Carrying a lower bound's operators from one geometry to the next: 6 electrons in 5 orbitals of the molecule OC(F)[SiH3] with its C–F bond stretched to 1.90 Å

The molecule CH₅FOSi (SMILES OC(F)[SiH3]), with its C–F bond stretched from 1.40 to 1.90 Å. Bond lengths in Å: C–H6 1.10. We keep 6 electrons in 5 localized RHF/6-31G orbitals, and freeze the other 36. Filled in the mean field: 1 = σ(C–F), 2 = σ(C–H6), 3 = p(O). Empty: 4 = σ*(C–F), 5 = σ*(C–H6).

Let a_p and b_p remove an up and a down electron from orbital p, and E_pq = a_p†a_q + b_p†b_q. Then H = Σ h_pq E_pq + ½ Σ (pq|rs) (E_pq E_rs − δ_qr E_ps) is defined by these rounded integrals, with h_pq = h_qp and (pq|rs) = (qp|rs) = (rs|pq). Any others are set to zero. That can drop small repulsion integrals, apart from their mean field, which we add to h. With that and the rounding, this H is only a model of the active space. Energies are in millihartree.
h11 = −2422, h22 = −2679, h33 = −2382, h44 = −2185, h55 = −1759, h12 = −68, h13 = 60, h14 = −109, h15 = −18, h23 = −57, h24 = −33, h25 = −207, h34 = 35, h35 = 7, h45 = −42
(11|11) = 724, (11|22) = 312, (11|33) = 240, (11|44) = 496, (11|55) = 303, (22|22) = 703, (22|33) = 293, (22|44) = 456, (22|55) = 642, (33|33) = 740, (33|44) = 341, (33|55) = 293, (44|44) = 563, (44|55) = 442, (55|55) = 637
(12|12) = 9, (14|14) = 148, (15|15) = 8, (24|24) = 36, (25|25) = 160, (34|34) = 33, (35|35) = 7, (45|45) = 26
(11|12) = 18, (11|13) = 15, (11|14) = −152, (11|15) = −18, (11|24) = 33, (11|25) = 52, (11|34) = −44, (11|45) = 29, (22|12) = −5, (22|13) = −17, (22|14) = 92, (22|15) = 25, (22|23) = −7, (22|24) = −5, (22|25) = 14, (22|34) = −36, (22|35) = 19, (33|13) = 6, (33|14) = 50, (33|23) = 9, (33|24) = −13, (33|25) = 44, (33|34) = 94, (33|35) = −37, (33|45) = −21, (44|12) = 13, (44|13) = −11, (44|14) = 36, (44|24) = 14, (44|25) = 110, (44|34) = −41, (44|45) = 5, (55|12) = −6, (55|13) = −16, (55|14) = 88, (55|15) = 23, (55|23) = −7, (55|25) = −13, (55|34) = −32, (55|35) = 20
(12|24) = 17, (12|25) = 13, (12|45) = 12, (13|14) = −22, (13|25) = −7, (13|34) = 5, (14|15) = 16, (14|25) = 34, (14|45) = −9, (15|24) = 9, (15|25) = −7, (15|45) = 10, (23|24) = −7, (23|25) = 8, (23|45) = −6, (24|25) = 6, (24|45) = 27, (25|34) = −13, (25|35) = −7, (34|35) = −11

E₀ is the lowest energy of this finite-basis H for 6 electrons with total spin 0. ⟨H⟩ is linear in the moments γ_pq = ⟨E_pq⟩ and Γ(pq|rs) = ⟨E_pq E_rs⟩ − δ_qr γ_ps, the spin-free one- and two-electron reduced density matrices (RDMs). As H is real, we can take the state to be real, with γ_pq = γ_qp and Γ(pq|rs) = Γ(rs|pq) = Γ(qp|sr). Minimizing ⟨H⟩ over all values of the moments that meet a chosen set of necessary conditions is a semidefinite program, and gives a lower bound (the variational 2-RDM method, or bootstrap).

Our operators are the excitations E_pq, the triplet excitations M_pq = √6 b_p†a_q, the singlet pairs S_pq = b_q a_p + b_p a_q, the triplet pairs T_pq = √6 a_q a_p, the hole pairs S† and T†, and c_p = √2 a_p and c†. The square roots only clear fractions. Averaging a state over all directions of its spin leaves γ and Γ unchanged, so we always do so, for trial states too. Then γ and Γ determine the averages of our operators' products. Normal ordering gives
⟨E_pq†E_rs⟩ = δ_pr γ_qs + Γ(qp|rs)
⟨S_pq†S_rs⟩ = Γ(pr|qs) + Γ(ps|qr)
For holes, add 2δ_pq w_rs + 2δ_rs w_pq − δ_ps w_rq − δ_rq w_ps to each Γ(pq|rs), where w = δ − γ.

The N-representability conditions that we impose are:
- Sum rules, two for the number of electrons and one for the total spin: Σ γ_pp = 6, Σ_r Γ(pq|rr) = 5γ_pq and Σ_r Γ(pr|rq) = −γ_pq.
- Box bounds: 0 ≤ γ_pp ≤ 2, 0 ≤ Γ(pp|qq) ≤ 4, and any other γ is within ±1 and Γ within ±2.
- ⟨A†A⟩ ≥ 0 for each single operator A above.
- The square O†O has ⟨O†O⟩ ≥ 0 for every real combination O of the operators in a chosen basis, so that their moment matrix ⟨A†B⟩ is positive semidefinite. It has a block for each type of operator, and the constant 1 counts as type E. Complete blocks give the P (S, T), Q (S†, T†) and G (E, M) conditions.

This H is small enough to diagonalize, so we do that first. To make a trial state, we take the main kets of the exact lowest state, and optimize and round their amplitudes. This trial state, which we don't normalize, gives an upper bound. In its kets, pq creates the singlet pair a_p†b_q† + a_q†b_p†, and pp creates a_p†b_p†.
ψ = 500|11 22 33⟩ − 70|22 33 44⟩ − 46|11 33 55⟩ + 22|14 22 33⟩ − 11|11 33 44⟩ − 11|14 25 33⟩ − 10|11 22 44⟩ − 7|22 33 45⟩ + 7|33 44 55⟩ − 5|15 24 33⟩ + 4|11 22 34⟩ − 4|11 23 55⟩ + 4|11 25 34⟩ + 4|25 33 44⟩ + 3|11 22 45⟩ − 3|11 24 33⟩ − 3|12 33 44⟩ − 3|12 33 55⟩ − 2|11 33 45⟩ − 2|14 33 55⟩
Its energy is U ≈ −9477.050, and its correlation energy, counted from its first ket, is 40. The orbitals hold 1.96, 1.98, 2.00, 0.05 and 0.02 electrons, each rounded separately. By the gap we mean U minus the lower bound, and by a gain or loss a rise or fall of the lower bound. We also solve with complete blocks beforehand, and use that bound and E₀ to judge our progress and decide when to stop.

We start from 73 operators, and add 7 by a quick search that, after each solve, takes the candidate with the highest estimated gain per operator. That gives this basis:
Block E: all but E13, E23, E31, E32, E33, E35, E43 and E53
Block M: all but M13, M23, M33, M34, M35, M43 and M53
Block S: all but S13, S23 and S34
Block S†: all but S13†, S33†, S34† and S35†
Block T: all but T13, T23 and T35
Block T†: all but T13†, T23†, T34† and T35†
Block c: all but c3
Block c†: all but c3†
The bound is then −9538.5.

At each step we look for single operators or small groups that would rule out the current minimizer, and shortlist them, mainly by cheap estimates that use ψ. We try each candidate by solving again, and keep the one that raises the bound most per operator. Those that we show or work through are picked afterwards: the winner, and a sample that favours large gains and violations. Choices are made before rounding, and ties or very near ties are broken arbitrarily. Gains, losses and computed bounds follow from the rounded gaps, so a very small gain or loss shows as zero. Moments, matrix entries, weights and other diagnostics are each rounded from unrounded values, so they can disagree in the last digits, or show as zero when small. Numbers are computed in floating point unless they are called proved. Proved bounds are rounded outwards, and the windows between them come from the printed numbers, as do percentages. By the minimizer we mean the optimal moments, taken near their analytic centre if they aren't unique.

The dual solution is a certificate: it writes ⟨H⟩ as the bound plus nonnegative terms, such as weighted squares. A term's slack is its value in ψ, so the slacks add up to the gap and show where the bound, or ψ, falls short. In a tight certificate, an operator's square can therefore have a large weight only if the operator nearly annihilates ψ. A certificate's split into squares isn't unique, so squares that we quote in different places can come from different splits. In tables, O combines the new operators, and perhaps some already in the basis, so that its square has a negative average at the minimizer.

Step 1. The gap is 61.4. We try 27 candidates, and show 6.
The off-diagonal moments that lower the minimizer's energy most, relative to ψ, are Γ(22|35) = −1.32 (0.00 in ψ; coefficient 38 in ⟨H⟩, counting every term with this moment), Γ(11|34) = 0.53 (0.03 in ψ; coefficient −88 in ⟨H⟩), Γ(14|41) = −0.22 (0.00 in ψ; coefficient 148 in ⟨H⟩) and Γ(22|34) = 0.48 (0.03 in ψ; coefficient −72 in ⟨H⟩).
add | O | ⟨O†O⟩ | in ψ | gain
E13 | E13 + E15 | −2.5 | 0.05 | 33.2
E35 | E12 + E35 | −2.3 | 0.05 | 45.1
E53 | E21 + 0.5 E53 | −0.72 | 0.52 | 35.7
M35 | M11 − M35 | −3.9 | 0.02 | 42.6
T35 | T35 − 0.9 T25 + 0.8 T15 | −0.16 | 0.085 | 0.2
T23† | T15† + T23† | −4.6 | 0.13 | 26.9
We keep E35, which moves an electron from σ*(C–H6) to p(O). Since E35 puts an electron into the nearly full p(O), it nearly annihilates ψ, and its square averages to only 0.0003 there. The new certificate has E35 in the square of E35 + 0.43 E22 − 0.16 E34 − 1.55 + …, with weight 113, and its cross terms with E35 supply −35 of the coefficient −84 of γ45 in ⟨H⟩.

Steps 2 and 3, showing only what we keep:
step | gap | add | O | ⟨O†O⟩ | in ψ | gain
2 | 16.31 | S33† | S11† − S33† | −5.4 | 0.06 | 8.77
3 | 7.54 | E43 | E25 + 0.1 E52 − 0.06 E43 + 0.04 E41 | −0.0062 | 0.0048 | 2.30

With 3 operators added, the gap is 5.24. We stop here, and accept this gap against the 1.710 that complete blocks would leave. We try removing each operator in turn, and drop 22 that add little. We keep these, with a gap of 5.59:
Block E: all but E13, E23, E31, E32, E33 and E53
Block M: all but M12, M13, M21, M23, M33, M34, M35, M43, M51 and M53
Block S: S11, S14, S22, S25, S33, S35, S44, S55
Block S†: all but S13†, S34† and S35†
Block T: T25, T34
Block T†: T12†, T14†, T15†, T25†

The sum-of-squares certificate for the conditions that we chose, rounded to rational numbers and verified in exact arithmetic, proves E₀ ≥ −9482.65. These are some of its main squares:
weight | operator | slack
388 | E25 − 0.19 E55 − 0.13 E22 + 0.21 + … | 0.4
350 | E22 + 0.93 E55 + 0.59 E11 − 3.2 + … | 1.0
142 | S11† − 0.66 S14† + 0.12 S44† + 0.07 S22† + … | 0.1
131 | E14 − 0.36 E11 − 0.24 E44 + 0.63 + … | 0.3
The sum E22 + E55 counts the electrons in σ(C–H6) and σ*(C–H6) together, and that number fluctuates much less than its parts: its variance is 0.0027 in ψ, against 0.036 for E55 alone.
The sum E22 + E55 counts the electrons in σ(C–H6) and σ*(C–H6) together, and that number fluctuates much less than its parts: its variance is 0.0027 in ψ, against 0.037 for E22 alone.
To see why S11† and S44† go together, note that S11†|22 33 44⟩ = S44†|11 22 33⟩. These kets have amplitudes −70 and 500 in ψ, so they cancel in S11† + 0.14 S44†. Its square averages to 0.0020 in ψ, against 0.078 for S11† alone.

With the trial state, we have proved −9482.65 ≤ E₀ ≤ −9477.05, a window of 5.60, or 14% of ψ's correlation energy. Our earlier diagonalization gave E₀ ≈ −9477.28, so the lower bound is off by 5.37 and the upper by 0.23.

The next geometry: 6 electrons in 5 orbitals of the molecule OC(F)[SiH3] with its C–F bond stretched to 2.30 Å. We number each geometry's orbitals to match the last as well as we can, by their names, integrals and mean-field density, and carry each operator over by those numbers. H now has these integrals:
h11 = −2084, h22 = −2618, h33 = −2352, h44 = −2119, h55 = −1693, h12 = −30, h13 = 49, h14 = −112, h15 = −14, h23 = −61, h24 = −13, h25 = −179, h34 = 26, h35 = 6, h45 = −48
(11|11) = 691, (11|22) = 263, (11|33) = 212, (11|44) = 399, (11|55) = 254, (22|22) = 704, (22|33) = 297, (22|44) = 458, (22|55) = 642, (33|33) = 732, (33|44) = 355, (33|55) = 294, (44|44) = 538, (44|55) = 438, (55|55) = 639
(12|12) = 7, (14|14) = 123, (15|15) = 6, (24|24) = 38, (25|25) = 160, (34|34) = 42, (35|35) = 6, (45|45) = 26
(11|12) = 13, (11|13) = 17, (11|14) = −159, (11|15) = −19, (11|24) = 24, (11|25) = 36, (11|34) = −36, (11|45) = 21, (22|12) = −8, (22|13) = −19, (22|14) = 92, (22|15) = 22, (22|23) = −5, (22|24) = −9, (22|25) = 16, (22|34) = −43, (22|35) = 17, (33|13) = 9, (33|14) = 55, (33|23) = 8, (33|24) = −13, (33|25) = 45, (33|34) = 103, (33|35) = −33, (33|45) = −20, (44|12) = 8, (44|13) = −15, (44|14) = 58, (44|24) = 10, (44|25) = 109, (44|34) = −41, (55|12) = −9, (55|13) = −17, (55|14) = 86, (55|15) = 22, (55|23) = −6, (55|24) = −7, (55|25) = −18, (55|34) = −38, (55|35) = 18
(12|24) = 15, (12|25) = 11, (12|45) = 10, (13|14) = −19, (13|25) = −7, (13|34) = 8, (14|15) = 13, (14|25) = 31, (14|34) = −5, (14|45) = −6, (15|24) = 8, (15|25) = −7, (15|45) = 8, (23|24) = −9, (23|25) = 6, (23|45) = −7, (24|25) = 7, (24|35) = −6, (24|45) = 27, (25|34) = −15, (25|35) = −6, (34|35) = −11

As before, we first diagonalize H, solve with complete blocks, and make a trial state:
ψ = 200|11 22 33⟩ − 33|22 33 44⟩ − 18|11 33 55⟩ + 18|14 22 33⟩ − 6|11 22 44⟩ − 5|11 33 44⟩ − 5|14 25 33⟩ − 4|22 33 45⟩ − 3|15 24 33⟩ + 3|33 44 55⟩ − 2|11 23 45⟩ − 2|11 33 45⟩ − 2|14 33 55⟩ + 2|15 22 33⟩ + 2|25 33 44⟩ + |11 22 45⟩ − |11 23 55⟩ − |11 25 33⟩
Its energy is U ≈ −8947.570, and its correlation energy, counted from its first ket, is 41. The orbitals hold 1.93, 1.98, 2.00, 0.07 and 0.02 electrons.

With the same 61 operators, the bound is −8957.70 and the gap is 10.13. This is what removing some of them would lose, for the last H and for this one:
operator | loss before | loss now
E11 | 315 | 327
E25 | 13.34 | 22.0
E44 | 585 | 626
M54 | 0.08 | 0.00
S22 | 0.82 | 0.54
S11† | 3.28 | 10.55
S12† | 1.95 | 16.29
S15† | 9.71 | 12.77
S22† | 50.2 | 58.5
S45† | 2.08 | 3.18

Step 1. The gap is 10.13. We try 44 candidates, and show 6.
add | O | ⟨O†O⟩ | in ψ | gain
E31 | E31 − 0.7 E44 | −0.13 | 0.064 | 2.28
M21 | M31 + 0.9 M44 + 0.9 M55 − 0.7 M21 − 0.1 M41 | −0.022 | 0.042 | 0.12
M34 | M34 + 0.8 M14 | −0.52 | 0.11 | 4.35
S13† | S13† − S24† | −0.48 | 0.016 | 2.63
S34† | S33† + 0.7 S34† | −0.15 | 0.004 | 4.84
c1†, c2†, c3† | c3† + 0.9 c1† + 0.4 c2† | −0.040 | 0.063 | 0.14
We keep S34†, which puts a singlet pair into p(O) and σ*(C–F). Since S34† puts an electron into the nearly full p(O), it nearly annihilates ψ, and its square averages to only 0.0003 there. The new certificate has S34† in the square of S33† + 0.41 S34† − 0.17 S23† − 0.11 S25† + …, with weight 145, and its cross terms with S34† supply −13 of the coefficient −14 of Γ(23|54) in ⟨H⟩.

With 1 operator added, the gap is 5.29. We stop here, and accept this gap against the 2.164 that complete blocks would leave. We try removing each operator in turn, and drop E24, M24, M42, S14, T25 and T34, which add little. The gap is then 5.44.

The sum-of-squares certificate for the conditions that we chose, rounded to rational numbers and verified in exact arithmetic, proves E₀ ≥ −8953.02. These are some of its main squares:
weight | operator | slack
360 | E25 − 0.17 E55 + 0.13 E44 + 0.18 + … | 0.7
166 | S11† − 0.58 S14† + 0.12 S44† − 0.07 S34† + … | 0.1
155 | E22 + 0.96 E55 − 0.35 E34 − 2.54 + … | 0.6
143 | S22† + 0.19 S23† + 0.09 S55† + 0.09 S14† + … | 0.2
Note that S11†|22 33 44⟩ = S44†|11 22 33⟩. These kets have amplitudes −33 and 200 in ψ, so they cancel in S11† + 0.17 S44†. Its square averages to 0.0038 in ψ, against 0.11 for S11† alone.

With the trial state, we have proved −8953.02 ≤ E₀ ≤ −8947.56, a window of 5.46, or 13% of ψ's correlation energy. Our earlier diagonalization gave E₀ ≈ −8948.02, so the lower bound is off by 5.00 and the upper by 0.46.

The next geometry: 6 electrons in 5 orbitals of the molecule OC(F)[SiH3] with its C–F bond stretched to 3.35 Å. The orbitals are now 1 = p(F), 2 = σ(C–H6), 3 = p(O), 4 = p(C), 5 = σ*(C–H6). H now has these integrals:
h11 = −1674, h22 = −2526, h33 = −2296, h44 = −2008, h55 = −1604, h13 = 31, h14 = 121, h15 = −11, h23 = −71, h24 = −17, h25 = −146, h34 = −6, h35 = 4, h45 = 50
(11|11) = 702, (11|22) = 184, (11|33) = 158, (11|44) = 263, (11|55) = 178, (22|22) = 705, (22|33) = 301, (22|44) = 463, (22|55) = 642, (33|33) = 721, (33|44) = 375, (33|55) = 295, (44|44) = 525, (44|55) = 437, (55|55) = 641
(12|12) = 5, (14|14) = 90, (24|24) = 41, (25|25) = 160, (34|34) = 52, (35|35) = 6, (45|45) = 25
(11|12) = 6, (11|13) = 20, (11|14) = 166, (11|15) = −21, (11|24) = −11, (11|25) = 18, (11|34) = 21, (11|45) = −12, (22|12) = −8, (22|13) = −20, (22|14) = −92, (22|15) = 20, (22|24) = 13, (22|25) = 18, (22|34) = 50, (22|35) = 15, (33|13) = 11, (33|14) = −63, (33|23) = 8, (33|24) = 13, (33|25) = 46, (33|34) = −110, (33|35) = −29, (33|45) = 18, (44|13) = −17, (44|14) = −82, (44|15) = 5, (44|25) = 109, (44|34) = 40, (55|12) = −9, (55|13) = −18, (55|14) = −85, (55|15) = 20, (55|24) = 11, (55|25) = −22, (55|34) = 44, (55|35) = 17
(12|24) = −13, (12|25) = 9, (12|45) = −8, (13|14) = 14, (13|25) = −6, (13|34) = −10, (14|15) = −10, (14|25) = −27, (14|34) = −9, (15|24) = −6, (15|25) = −5, (15|45) = −6, (23|24) = 11, (23|25) = 5, (23|45) = 8, (24|25) = −8, (24|35) = 7, (24|45) = 28, (25|34) = 18, (25|35) = −6, (34|35) = 11, (35|45) = 5

As before, we first diagonalize H, solve with complete blocks, and make a trial state:
ψ = 200|11 22 33⟩ − 52|14 22 33⟩ − 46|22 33 44⟩ − 18|11 33 55⟩ + 9|14 25 33⟩ − 8|11 22 44⟩ + 8|15 22 33⟩ − 6|13 22 44⟩ + 6|22 33 45⟩ − 5|11 33 44⟩ + 5|14 33 55⟩ + 4|15 24 33⟩ + 4|25 33 44⟩ + 4|33 44 55⟩ − 3|11 25 33⟩ + 2|11 23 45⟩ + 2|11 33 45⟩ − |11 22 45⟩ − |11 23 55⟩ + |13 22 45⟩
Its energy is U ≈ −8346.010, and its correlation energy, counted from its first ket, is 44. The orbitals hold 1.79, 1.98, 2.00, 0.22 and 0.03 electrons, each rounded separately.

With the same 56 operators, the bound is −8359.12 and the gap is 13.11. This is what removing some of them would lose, for the last H and for this one:
operator | loss before | loss now
E22 | 31.5 | 46.4
E52 | 9.22 | 8.98
S11 | 0.79 | 1.05
S44 | 3.26 | 4.01
S55 | 1.16 | 0.97
S24† | 18.67 | 12.85
S33† | 42.0 | 62.5
S34† | 61.5 | 95.5

Step 1. The gap is 13.11. We try 37 candidates, and show 12.
Slack in each block or other part of the certificate, leaving out any that rounds to zero: single operators 0.5, E 7.2, M 2.4, S 0.4, S† 2.5, T† 0.1.
Terms with most slack, taking at most one from each block: the square of E34 + 0.72 E22 + 0.58 E55 − 1.99 + … with weight 67 has 2.9; the square of S22† + 0.82 S33† − 0.81 S23† + 0.43 S24† + … with weight 33 has 1.4; the square of M22 − 0.42 M31 + 0.4 M32 − 0.27 M45 + … with weight 52 has 1.0.
(a) The minimizer has Γ(14|32) = −0.187 (0.00 in ψ; coefficient 0 in ⟨H⟩), γ33 = 1.956, γ44 = 0.35, Γ(14|41) = 0.13, Γ(14|45) = −0.04, Γ(23|32) = −1.938, Γ(23|45) = −0.08 and Γ(45|54) = −0.02. For O = E23 + 0.4 E14 + 0.2 E54,
⟨O†O⟩ = [γ33 + Γ(23|32)] + 0.16[γ44 + Γ(14|41)] + 0.04[γ44 + Γ(45|54)] + 0.8Γ(14|32) + 0.4Γ(23|45) + 0.16Γ(14|45) = 0.018 + 0.077 + 0.013 − 0.150 − 0.032 − 0.006 = −0.080, against 0.080 in ψ.
Adding E23 gains 0.97.
(b) The minimizer has Γ(13|44) = 0.43 (0.03 in ψ; coefficient −34 in ⟨H⟩), γ11 = 1.69, Γ(13|31) = −1.65 and Γ(44|44) = 0.13. For O = E31 − 0.6 E44,
⟨O†O⟩ = [γ11 + Γ(13|31)] + 0.36[γ44 + Γ(44|44)] − 1.2Γ(13|44) = 0.04 + 0.17 − 0.52 = −0.31, against 0.084 in ψ.
Adding E31 gains 6.19.
(c) The minimizer has γ13 = 0.22 (0.01 in ψ; coefficient 62 in ⟨H⟩) and Γ(11|33) = 3.29 (3.57 in ψ). For A = S13† and B = S11†,
⟨A†A⟩ = 2 − γ11 − γ33 + Γ(11|33) + Γ(13|31) = 0
⟨A†B⟩ = −2γ13 + 2Γ(11|13) = −0.53, ⟨B†B⟩ = 4 − 4γ11 + 2Γ(11|11) = 0.24
So O = A + 0.8B has ⟨O†O⟩ = −0.69, against 0.083 in ψ.
Adding S13† gains 6.76.
Gains from other candidates: E24 → 0.71; E32 → 4.95; M34 → 5.32; M43 → 1.93; S13 → 0.95; S14 → 0.31; S34 → 0.39; S35† → 3.87; T35† → 2.87.
We keep S13†, which puts a singlet pair into p(F) and p(O). The new certificate has S13† in the square of S13† + 0.15 S11† + 0.1 S33† − 0.07 S34† + …, with weight 114, and its cross terms with S13† supply −17 of the coefficient −20 of Γ(13|34) in ⟨H⟩.

With 1 operator added, the gap is 6.35. We stop here, and accept this gap against the 2.808 that complete blocks would leave. We try removing each operator in turn, and drop S33 and S35, which add little. The gap is then 6.52.

The sum-of-squares certificate for the conditions that we chose, rounded to rational numbers and verified in exact arithmetic, proves E₀ ≥ −8352.53. These are some of its main squares:
weight | operator | slack
364 | E25 − 0.26 E55 − 0.14 E22 + 0.39 + … | 0.7
207 | S11† + 0.53 S14† + 0.09 S44† + 0.08 S13† + … | 0.1
165 | E55 + 0.92 E22 − 0.28 E45 − 2.16 + … | 0.5
118 | S22† + 0.13 S25† + 0.1 S55† − 0.09 S14† + … | 0.3
The sum E22 + E55 counts the electrons in σ(C–H6) and σ*(C–H6) together, and that number fluctuates much less than its parts: its variance is 0.0065 in ψ, against 0.042 for E55 alone.

With the trial state, we have proved −8352.53 ≤ E₀ ≤ −8346.00, a window of 6.53, or 15% of ψ's correlation energy. Our earlier diagonalization gave E₀ ≈ −8346.41, so the lower bound is off by 6.12 and the upper by 0.41.

Here is a summary, with the gap that each H has if we give it the final basis, or complete blocks:
C–F in Å | gap at first | added | dropped | kept | gap then | with the final basis | with complete blocks
1.9 | 61.4 | 3 | 22 | 61 | 5.59 | 3.94 | 1.710
2.3 | 10.13 | 1 | 6 | 56 | 5.44 | 4.59 | 2.164
3.35 | 13.11 | 1 | 2 | 55 | 6.52 | 6.52 | 2.808